Vibrational levels v = 0 to 4 of ²⁷Al¹²C⁺

The ³Σ⁻ state of ²⁷Al¹²C⁺, not rotating and with electron spin ignored, is modelled in cm⁻¹ on the whole line by

H = −9.823 d²/dx² + V, V = 7420y² − 100y³ − 800y⁴ − 200y⁵ + 400y⁶, y = 1 − e⁻ˣ < 1.

Here x = 2.2(r − 1.969) for a bond length r in Å, and the reduced mass 8.3059 u gives the kinetic coefficient K = 9.823. V was fitted to B3LYP/def2-TZVPP energies from 1.75 to 2.41 Å (rms error 1 cm⁻¹ about its unrounded minimum) and made to keep a single well outside that range; the rounded numbers define H.

Enclose the eigenvalues E₀ < … < E₄. Could a single Morse curve have these 5 levels? All claims are about this model, not about experiment.

Bounds, including derived ones and any figure marked "at least", are rounded outwards (lower ones down, upper ones up). Unless stated otherwise, widths and differences come from the printed numbers.

A lower bound on E₄ from a trial function needs one on E₅ first. The Morse curve M = 6720y² lies under V, since V − M ≈ 700y² − 100y³ − 800y⁴ − 200y⁵ + 400y⁶ is never negative for y ≤ 1 (Sturm's theorem). Its levels, 513.8504(v + ½) − 9.823(v + ½)², are lower bounds by the min–max principle: E₀ ≥ 254.4, E₁ ≥ 748.6, E₂ ≥ 1223.2, E₃ ≥ 1678.1, E₄ ≥ 2113.4 and E₅ ≥ 2529.0.

As trial functions take φ_v = exp(−(26.55 − v)x − 27.1e⁻ˣ) L_v^(53.1 − 2v)(54.2e⁻ˣ), with L a Laguerre polynomial. They are the eigenfunctions of a Morse curve close to 7214.1(y − 0.00185)², and their mean energies ε and variances σ² are rational. Kato's inequalities, ε − σ²/(β − ε) ≤ E_v ≤ ε + σ²/(ε − α) for E_(v−1) ≤ α < ε < β ≤ E_(v+1), pass each level's best bound so far to its neighbour. Going down, the first step is 2197.7543 − 110.94/(2529.0 − 2197.7543) for E₄. Going up from E₀ ≤ 266.771, the first step is 783.6658 + 40.34/516.8948 for E₁.

v | ε | σ² | lower | upper
0 | 266.7702 | 21.48 | 266.728 | 266.771
1 | 783.6658 | 40.34 | 783.584 | 783.744
2 | 1277.6261 | 42.23 | 1277.536 | 1277.712
3 | 1748.9083 | 45.91 | 1748.805 | 1749.006
4 | 2197.7543 | 110.94 | 2197.419 | 2198.002

Lehmann's method uses all functions at once: if (H − λ)(H − 2529.0) is negative on a j-dimensional space, at least j levels lie between λ and 2529.0, and as at most 5 lie below that, E_(5−j) > λ. Take exp(−(22.55 + k)x − 27.1e⁻ˣ) for k = 0, …, N − 1, which span φ₀ to φ₄ at N = 5. With Ritz values from above, the widths, in parts per million of the fundamental (516.9 cm⁻¹), are as follows. The first row is the table above, and the others are taken before rounding. Only the first row's time includes optimizing the exponents.

functions | E₀ | E₁ | E₂ | E₃ | E₄ | time
one each | 83 | 310 | 340 | 390 | 1100 | 600 ms
N = 5 | 0.19 | 2.2 | 29 | 86 | 570 | 7 ms
N = 9 | <0.001 | 0.0018 | 0.072 | 1.3 | 130 | 9 ms
N = 13 | <0.001 | <0.001 | <0.001 | <0.001 | 0.38 | 10 ms

Combining the same 5 functions divides the width by 440 for E₀, and by 1.9 for E₄. For v = 2, ε is provably below E_v (by 0.0096), so the mean alone would have been a false upper bound. The best of these enclosures for ²⁷Al¹²C⁺, rounded outwards, are:

v | E_v | E_v − 2E_(v−1) + E_(v−2)
0 | [266.73859, 266.73860] | –
1 | [783.65203, 783.65204] | –
2 | [1277.63566, 1277.63567] | [−22.92983, −22.92979]
3 | [1748.88987, 1748.88988] | [−22.72944, −22.72940]
4 | [2197.61443, 2197.61464] | [−22.52967, −22.52943]

A Morse spectrum has equal second differences, so these levels are not one. Extrapolating it from the lowest three gives 6E₂ − 8E₁ + 3E₀ for v = 4. That lies in [2196.81341, 2196.81358], and is too low by at least 0.80 cm⁻¹.

Gaps and ratios use the printed bounds unless stated. Intermediate decimals and uncertified values are each rounded from full precision.